7 to 63 fermions held together by a power-law potential

N identical fermions move in the three-dimensional continuum at zero total momentum, with H = Σpᵢ²/2m + Σv(rᵢⱼ) over all pairs and v(r) = r⁶. Units are ħ = m = 1. They have four spin states. Bound the bottom E of the spectrum when these hold 2 + 2 + 2 + 1, 3 + 3 + 2 + 2, 10 + 10 + 10 + 9 or 16 + 16 + 16 + 15 particles.

Bounds are rounded outwards (lower ones down, upper ones up), with each boson energy in the summary rounded up. Gaps come from the printed numbers.

Pairs. At zero total momentum H is the sum over pairs of ap² + v with a = 2/N (Hall–Post), so an even pair is above that operator's lowest even level, and an odd pair above its lowest odd one. Even pairs outnumber odd ones by at most Σ(column − row) over the Young diagram whose columns are the spin populations.
Stars. H is also half the sum, over each choice of a central particle, of the others moving independently around it in ap² + v with a = 1/(N − 1) (Lévy-Leblond). They must fill its levels by Pauli's rule. Let Fₙ be the sum of the lowest n states; labels such as 1p count the levels within a partial wave. A spin state with n particles then contributes [(N − n)Fₙ + nFₙ₋₁]/2.
Upper bounds come from determinants of oscillator orbitals, the lowest being exp(−r²/2s), filled in the order x, y, z, xx, xy, xz, yy, …. With Q quanta, their internal kinetic energy is (Q + (3/2)(N − 1))/2s, and their potential energy is a sum of Talmi integrals Iₖ, the means of v in the densities r²ᵏ exp(−r²/2s). As v is convex in r², any tangent α + λr² lies below it, and that solvable problem bounds E from the same side (envelope theory).

N = 2 + 2 + 2 + 1. At a = 2/7 the even and odd levels are at least 1.695 and 3.308. The diagram gives 6, so on average at least 7.5 of the 21 pairs are odd, and E ≥ 13.5 × 1.695 + 7.5 × 3.308 ≥ 47.69. At a = 1/6 the lowest states are at or above 1.131 (1s) and 2.208 (1p ×3), so E ≥ 7.5 F₂ + 6 F₁ = 7.5 × 3.339 + 6 × 1.131 ≥ 31.82. The determinant has Q = 3 and ⟨H⟩ = 6/s + (51/4)I₀ + 6I₁ + (9/4)I₂. At s = 0.143, I₀, I₁, … ≈ 0.3070, 0.9211, 2.026, so ⟨H⟩ ≈ 41.96 + 14.00 and E ≤ 55.96. The tangent at r = 0.887 has α ≈ −0.9740 and λ ≈ 1.857, so E ≥ 21α + 12√(14λ) ≥ 40.73.

N = 3 + 3 + 2 + 2. At a = 1/5 the even and odd levels are at least 1.297 and 2.531. The diagram gives 5, so at least 20 of the 45 pairs are odd, and E ≥ 25 × 1.297 + 20 × 2.531 ≥ 83.0. At a = 1/9 the lowest states are at or above 0.834 (1s) and 1.629 (1p ×3), so E ≥ 7 F₃ + 11 F₂ + 2 F₁ = 7 × 4.092 + 11 × 2.463 + 2 × 0.834 ≥ 57.4. The determinant has Q = 6 and ⟨H⟩ = 9.75/s + (87/4)I₀ + (33/2)I₁ + (27/4)I₂. At s = 0.128, I₀, I₁, … ≈ 0.2202, 0.6606, 1.453, so ⟨H⟩ ≈ 76.2 + 25.5 and E ≤ 101.7. The tangent at r = 0.865 has α ≈ −0.8378 and λ ≈ 1.680, so E ≥ 45α + 19.5√(20λ) ≥ 75.3.

N = 10 + 10 + 10 + 9. At a = 2/39 the even and odd levels are at least 0.4675 and 0.9122. The diagram gives −114, so on average at least 427.5 of the 741 pairs are odd, and E ≥ 313.5 × 0.4675 + 427.5 × 0.9122 ≥ 536.5. At a = 1/38 the lowest states are at or above 0.2834 (1s), 0.5531 (1p ×3), 0.8725 (1d ×5) and 0.9758 (2s), so E ≥ 43.5 F₁₀ + 30 F₉ + 4.5 F₈ = 43.5 × 7.2810 + 30 × 6.3052 + 4.5 × 5.4327 ≥ 530.3. The determinant has Q = 58 and ⟨H⟩ = 57.5/s + (11163/64)I₀ + (2413/8)I₁ + (1447/32)I₂ + 140I₃ + (5103/64)I₄. At s = 0.0788, I₀, I₁, … ≈ 0.0513769, 0.154131, 0.339088, 0.629734, 1.04956, so ⟨H⟩ ≈ 729.70 + 242.63 and E ≤ 972.4. The tangent at r = 0.793 has α ≈ −0.49736 and λ ≈ 1.1864, so E ≥ 741α + 115√(78λ) ≥ 737.7.

N = 16 + 16 + 16 + 15. At a = 2/63 the even and odd levels are at least 0.3262 and 0.6366. The diagram gives −372, so on average at least 1162.5 of the 1953 pairs are odd, and E ≥ 790.5 × 0.3262 + 1162.5 × 0.6366 ≥ 997. At a = 1/62 the lowest states are at or above 0.1963 (1s), 0.3831 (1p ×3), 0.6043 (1d ×5), 0.6759 (2s) and 0.8555 (1f ×7), so E ≥ 70.5 F₁₆ + 48 F₁₅ + 7.5 F₁₄ = 70.5 × 10.1760 + 48 × 9.3205 + 7.5 × 8.4650 ≥ 1228. The determinant has Q = 129 and ⟨H⟩ ≈ 111/s + (2.1677×10⁶) s³. At s = 0.0643, ⟨H⟩ ≈ 1726.3 + 576.3 and E ≤ 2303. The tangent at r = 0.779 has α ≈ −0.4469 and λ ≈ 1.105, so E ≥ 1953α + 222√(126λ) ≥ 1746.

Summary. The first bound puts every pair in the even level. The gap is between the best lower bound and the upper one, relative to the trial state's kinetic energy.
N | no Pauli rule | parity | stars | envelope | upper bound | gap
2 + 2 + 2 + 1 | 35.59 | 47.69 | 31.82 | 40.73 | 55.96 | 20% (parity)
3 + 3 + 2 + 2 | 58.3 | 83.0 | 57.4 | 75.3 | 101.7 | 25% (parity)
10 + 10 + 10 + 9 | 346.4 | 536.5 | 530.3 | 737.7 | 972.4 | 32% (envelope)
16 + 16 + 16 + 15 | 637 | 997 | 1228 | 1746 | 2303 | 32% (envelope)
Subtracting the energy of a Gaussian state of as many bosons proves that antisymmetry costs at least 47.69 − 37.16 = 10.53 for N = 7, 83.0 − 61.0 = 22.0 for N = 10, 737.7 − 361.5 = 376.2 for N = 39 and 1746 − 665 = 1081 for N = 63.